The second electron miniband of a GaAs/AlGaAs superlattice with three layers in 12 nm

At zero in-plane momentum, an electron's envelope u(z) has H = −(d/dz) p (d/dz) + V, with p = (38.1/m) meV nm² for a relative mass m. These model layers repeat without end:

layer | material | d (nm) | V (meV) | m
1 | Al0.3Ga0.7As | 2 | 250 | 0.092
2 | GaAs | 8 | 0 | 0.067
3 | Al0.1Ga0.9As | 2 | 85 | 0.075

Enclose miniband 2 for all Bloch vectors, in meV.

All bounds are rounded outwards (lower ones down, upper ones up). Widths, gaps and percentages come from the printed bounds.

A free (Neumann) cut lets u jump, so it can only lower the levels. A hard (Dirichlet) one forces u = 0, and can only raise them. Neither leaves any dependence on the Bloch vector. Cutting all three interfaces leaves boxes with levels V + p(jπ/d)², from j = 0 if free and j = 1 if hard. Here p ≈ 414, 569, 508 and pπ²/d² ≈ 1022, 87.7, 1253. Rounded outwards, the free levels start 0, 85, 87 and the hard ones 88, 351, 790.

Each level is certified by a count. A layer's solution with end values u and w gives ⟨H − E⟩ = a(u² + w²) − 2buw, where q = √(|E − V|/p), a = pq cot qd and b = pq/sin qd (hyperbolic if E < V). Adding these forms gives an exact Schur complement, a cyclic matrix in which neighbouring interfaces couple by −b (the last by +b if u is antiperiodic). So the levels below E number Σ ⌊qd/π⌋, over layers with E > V, plus that matrix's negative pivots (Wittrick–Williams).

By Floquet theory the bottom of miniband 2 is the second antiperiodic level. At E = 120, with p and q unrounded in the later columns:

layer | E − V | q | qd | a | b
1 | −130 | 0.5603 | 1.121 | 287.25 | 169.34
2 | 120 | 0.4594 | 3.675 | 442.39 | −513.76
3 | 35 | 0.2625 | 0.525 | 230.23 | 266.05

From the interface before layer 1, the diagonal is 517.48, 729.64, 672.62 and the corner entry 266.05. These rounded entries have pivots 517, 674, 0.43, of the same signs as the exact ones, so the count is 1 + 0 = 1 and the bottom is above 120.

The top of miniband 2 is the second periodic level. At E = 165.3:

layer | E − V | q | qd | a | b
1 | −84.7 | 0.4522 | 0.904 | 260.674 | 181.312
2 | 165.3 | 0.5392 | 4.313 | 129.326 | −332.752
3 | 80.3 | 0.3976 | 0.795 | 198.065 | 282.882

From the interface before layer 1, the diagonal is 458.739, 390.000, 327.391 and the corner entry −282.882. These rounded entries have pivots 459, 318, −0.40, of the same signs as the exact ones, so the count is 1 + 1 = 2 and the top is below 165.3.

Bisecting on the same count gives the levels for each choice of cut:

cut at | bottom ≥ | top ≤ | excess over the last row's width | time
every interface | 85 | 351 | 489% | –
middle of layer 1 only | 119.7 | 166.7 | 4.0% | 21 ms on average
middle of layer 2 only | 43 | 176 | 194% | –
middle of layer 3 only | 116.6 | 191.2 | 65% | –
no cut | 120.05 | 165.24 | – | 17 ms

With no cut, the bottom is also at most 120.06 and the top at least 165.23, so the width lies in [45.17, 45.19]. Miniband 1 ends in [41.62, 41.63], so the gap below lies in [78.42, 78.44]. Miniband 3 starts in [248.69, 248.70], so the gap above lies in [83.45, 83.47].